Partition function of an Ising ferromagnet on a random cubic graph

Spins σ = ±1 on sites a to h have H = −ΣJσσ′ over 12 bonds.
J = 1: ad, ah, bd, be, cg, ch, dh, fg
J = 2: bc
J = 3: af, ef, eg
Bound ln Z at kT = 5.

Bounds are rounded outwards (lower ones down, upper ones up), and the gaps between them come from the printed numbers.

As a trial state, keep only the tree ad, af, ah, bc, be, ef, eg. Correlations multiply along it, with t₁ = tanh(1/5) = 0.1974, t₂ = tanh(2/5) = 0.3799 and t₃ = tanh(3/5) = 0.5370, so the other bonds' J⟨σσ⟩ are: bd via efa, t₁²t₃²; cg via be, t₁t₂t₃; ch via befa, t₁²t₂t₃²; dh via a, t₁²; fg via e, t₃². Gibbs–Bogoliubov adds (t₁² + t₃² + t₁t₂t₃ + t₁²t₃² + t₁²t₂t₃²)/T to 8 ln 2 + 3 ln cosh(1/5) + 3 ln cosh(3/5) + ln cosh(2/5), so ln Z ≥ 6.269. Retuning the tree's correlations gives 6.286, with eg moving most, to 0.63.

If a random tree contains each bond with probability ρ, then H is the mean of tree models with couplings J/ρ, and convexity bounds ln Z from above. With the two trees
af, ah, bd, be, ch, eg, fg
ad, af, bc, cg, dh, ef, eg
equally likely, ln Z ≤ 8 ln 2 + 4 ln cosh(2/5) + 2 ln cosh(3/5) + (1/2) ln cosh(4/5) + (1/2) ln cosh(6/5) ≤ 6.640. Weighting all spanning trees by Π|J| makes ρ = |J| times the effective resistance: it runs from about 0.34 on fg to about 0.84 on af. The unrounded values give 6.620.

Any n sites can hold Σρ ≤ n − 1, and within that limit the best ρ evens out |J|/ρ. Taking the densest part each time, and then contracting it, gives ef, eg, fg, with Σ|J| = 7 for two tree bonds; then af, with Σ|J| = 3 for one tree bond; then the rest, with Σ|J| = 9 for four tree bonds. So ln Z ≤ 8 ln 2 + 2 ln cosh(7/10) + ln cosh(3/5) + 4 ln cosh(9/20) ≤ 6.562, whatever the signs.

Splitting Z by the relative signs of some spins merges them into one, which feels the sum of their fields. Each line bounds one branch's ln Z with its own best ρ, after any constant ΣJσσ′/T among the merged spins.
f = g: field 3a + c + 6e; 1/5 + 7 ln 2 + ln cosh(6/5) + ln cosh(3/5) + 4 ln cosh(9/20) ≤ 6.2079
f = −g: field 3a − c; −1/5 + 7 ln 2 + ln cosh(3/5) + 4 ln cosh(2/5) + ln cosh(1/5) ≤ 5.1539
f = g = h: field 4a + 2c + d + 6e; 1/5 + 6 ln 2 + ln cosh(6/5) + ln cosh(4/5) + 3 ln cosh(8/15) ≤ 5.652
f = g = −h: field 2a − d + 6e; 1/5 + 6 ln 2 + ln cosh(6/5) + 4 ln cosh(2/5) ≤ 5.265
f = −g = h: field 4a + d; −1/5 + 6 ln 2 + ln cosh(4/5) + 2 ln cosh(2/5) + 2 ln cosh(1/5) ≤ 4.446
f = −g = −h: field 2a − 2c − d; −1/5 + 6 ln 2 + 4 ln cosh(9/20) + ln cosh(1/5) ≤ 4.371
f = g = h = b: field 4a + 4c + 2d + 7e; 1/5 + 5 ln 2 + ln cosh(7/5) + 2 ln cosh(4/5) + ln cosh(3/5) ≤ 5.184
f = g = h = −b: field 4a + 5e; 1/5 + 5 ln 2 + ln cosh(1) + ln cosh(4/5) + ln cosh(1/5) ≤ 4.411
f = g = −h = b: field 2a + 2c + 7e; 1/5 + 5 ln 2 + ln cosh(7/5) + 2 ln cosh(2/5) + ln cosh(1/5) ≤ 4.608
f = g = −h = −b: field 2a − 2c − 2d + 5e; 1/5 + 5 ln 2 + ln cosh(1) + 2 ln cosh(1/2) + ln cosh(2/5) ≤ 4.418
f = −g = h = b: field 4a + 2c + 2d + e; −1/5 + 5 ln 2 + ln cosh(4/5) + ln cosh(3/5) + ln cosh(2/5) + ln cosh(1/5) ≤ 3.825
f = −g = h = −b: field 4a − 2c − e; −1/5 + 5 ln 2 + ln cosh(4/5) + ln cosh(2/5) + 2 ln cosh(1/5) ≤ 3.675
f = −g = −h = b: field 2a + e; −1/5 + 5 ln 2 + ln cosh(2/5) + 2 ln cosh(1/5) ≤ 3.384
f = −g = −h = −b: field 2a − 4c − 2d − e; −1/5 + 5 ln 2 + ln cosh(4/5) + 2 ln cosh(1/2) + ln cosh(1/5) ≤ 3.817
The table sums Z over these branches and those of further splits, giving each its own retuned tree for the lower bound. The spins are picked greedily for the upper bound, in an untimed search. Gaps are relative to ln Z − 8 ln 2, which by enumeration is 0.830.
spins merged | ln Z ≥ | ln Z ≤ | gap | time
fg | 6.303 | 6.507 | 25% | 0.06 s
fgh | 6.342 | 6.466 | 15% | 0.1 s
fghb | 6.369 | 6.404 | 4.2% | 0.09 s
fghba | 6.375 | 6.376 | 0.12% | 0.02 s

Of two rings of 3 bonds, none is frustrated; of two rings of 4 bonds, none is frustrated. Enumeration gives the levels −19 (×2), −13 (×4), −11 (×10), −9 (×16), … and ln Z = 6.375. Bethe's choice ρ = 1 gives 6.292, which the bounds already show to be too low. At other temperatures, without branching, ln Z is bounded as follows.
T | tree ≥ | exact | reweighted ≤
20 | 5.58 | 5.60 | 5.62
10 | 5.72 | 5.75 | 5.82
5/2 | 8.66 | 8.81 | 9.11
5/4 | 15.91 | 15.92 | 16.02